Two qubits with ZZ coupling, and one mode with transverse coupling

With Pauli matrices X, Y, Z and an untruncated oscillator a, in units of a's quantum,
H = 0.5(Z₁ + Z₂) + 0.5Z₁Z₂ + a†a + 0.5(X₁ + X₂)(a + a†).
Bound the ground energy E from below, by sums of squares and by constraints on the ground state's moments.

Bounds are rounded outwards (lower ones down, upper ones up). Gaps and percentages come from the printed numbers, unless stated otherwise.

H is real and commutes with Z₁Z₂(−1)^(a†a) and the relabelling (2 → 1, 1 → 2). A Ritz state with up to 12 quanta gives E ≤ −1.2509313, which is S ≈ 0.751 below the uncoupled level at −0.500. Dropping the square A†A with A = 0.5(X₁ + X₂) + a leaves −0.5 + 0.5(Z₁ + Z₂) − 0.5(X₁X₂ − Z₁Z₂), so E ≥ −1.5000, a gap of 0.33 S.

Any other squares A†A may be dropped too, if what remains acts on the qubits alone. Letting A combine a, a† and qubit operators of the same symmetry gives −1.3028, closing 79% of that gap. Further terms in A, the best pair first, with the runners-up in brackets:
Z₁Z₂a and Z₁Z₂a†: −1.2626, 95% closed (in their place, the pair with Y₁Y₂a would reach about −1.2664 and that with X₁X₂a −1.3007).

Rounded, such a certificate is H = R + Σ Qᵢⱼvᵢ†vⱼ, with Q positive semidefinite and given by its lower triangle:
v = (X₁ + X₂, i(Y₁ + Y₂), X₁Z₂ + Z₁X₂, i(Y₁Z₂ + Z₁Y₂), a, a†, Z₁Z₂a, Z₁Z₂a†),
Q = [0.148; −0.065, 0.082; 0.04, −0.074, 0.082; −0.068, 0.04, −0.065, 0.148; 0.224, −0.031, −0.031, −0.026, 0.482; 0.026, −0.031, 0.031, −0.026, 0, 0.018; −0.026, −0.031, −0.031, 0.224, 0.017, 0, 0.482; −0.026, 0.031, −0.031, 0.026, 0, −0.017, 0, 0.018].
Expanding reproduces H's terms with oscillators, here up to adjoints and relabelling:
X₁a: 0.224 + 0.026 + 0.224 + 0.026 = 0.5
a†a: 0.482 + 0.018 + 0.482 + 0.018 = 1
iY₁a: 0.031 − 0.031 + 0.031 − 0.031 = 0
X₁Z₂a: −0.031 + 0.031 − 0.031 + 0.031 = 0
iY₁Z₂a: 0.026 − 0.026 + 0.026 − 0.026 = 0
Z₁Z₂a†a: 2·0.017 − 2·0.017 = 0
What remains is R = −0.956 + 0.08(Z₁ + Z₂) − 0.296X₁X₂ − 0.056Y₁Y₂ − 0.034Z₁Z₂, whose lowest eigenvalue gives E ≥ −1.279. This short version closes 89% of the first gap.

Allowing every A that is linear in the oscillator is the same as minimizing ⟨H⟩ over moments of degree 2 with all ⟨A†A⟩ ≥ 0, and gives −1.2626. An eigenstate also has ⟨[H, O]⟩ = 0, which that optimum violates. Of the most violated cases, these four gain most, with shares from unrounded bounds:
[H, X₁a] = −0.5 − 0.5X₁X₂ − X₁a + iY₁a + iY₁Z₂a has the mean 0.043. Imposed alone, it closes 15% of what is left.
[H, X₁X₂a²] = −X₁a − X₂a − 2X₁X₂a² + i(X₁Y₂a² + Y₁X₂a²) has the mean 0.094. Imposed alone, it closes 6.3% of what is left.
[H, X₁Z₂a] = −0.5Z₂ − 0.5iX₁Y₂ + iY₁a − X₁Z₂a + iY₁Z₂a − i(X₁Y₂a² + X₁Y₂a†a) has the mean −0.013. Imposed alone, it closes 1.1% of what is left.
[H, iY₁Z₂a] = 0.5(Y₁Y₂ − Z₁Z₂) + X₁a + X₁Z₂a − iY₁Z₂a + Y₁Y₂a² + Y₁Y₂a†a − Z₁Z₂a² − Z₁Z₂a†a has the mean 0.043. Imposed alone, it closes under 1% of what is left.
A ground state has ⟨O†[H, O]⟩ ≥ 0 as well, since O cannot lower its energy. One case limits the fourth moment:
O = a²: ⟨X₁a†²a + X₂a†²a + 2a†²a²⟩ ≤ 0.

In the table O runs over the products whose commutator fits the degree, and ⟨Oᵢ†[H, Oⱼ]⟩ is a positive matrix.
constraints | moments | lower bound | gap/S | time
degree 2: squares | 19 | −1.2626 | 0.016 | 8 ms
and [H, O] | 19 | −1.2520 | 0.0014 | 10 ms
and O†[H, O] | 19 | −1.2520 | 0.0014 | 30 ms
degree 4: squares alone | 44 | −1.2626 | 0.016 | 40 ms
and O†[H, O] for O = a² | 44 | −1.25130 | 4.9e-4 | 20 ms
and [H, O] | 44 | −1.251000 | 9.1e-5 | 20 ms
and O†[H, O] | 44 | −1.2509331* | 2.4e-6 | 70 ms
*Proved, but the solver was too inaccurate to tell whether these constraints give more.
Squares of degree 4 alone gain nothing, as their quartic terms cannot cancel. The solver's residuals are bounded with the ground state's ‖aᵏψ‖ ≤ 1, which follows from taking those powers for O. Maximizing ⟨H⟩ under the last row's constraints gives E ≤ −1.2509283 with no trial state.

With ⟨H⟩ held below the Ritz bound, the sixth row encloses these moments of the equal mixture of ground states:
moment | first row's optimum (uncertified) | proved
⟨Z₁⟩ | −0.178 | [−0.216, −0.214]
⟨Z₁Z₂⟩ | −0.365 | [−0.301, −0.298]
⟨X₁a⟩ | −0.855 | [−0.8349, −0.8345]
⟨a²⟩ | 0.855 | [0.8345, 0.8349]
⟨a†a⟩ | 0.808 | [0.7826, 0.7833]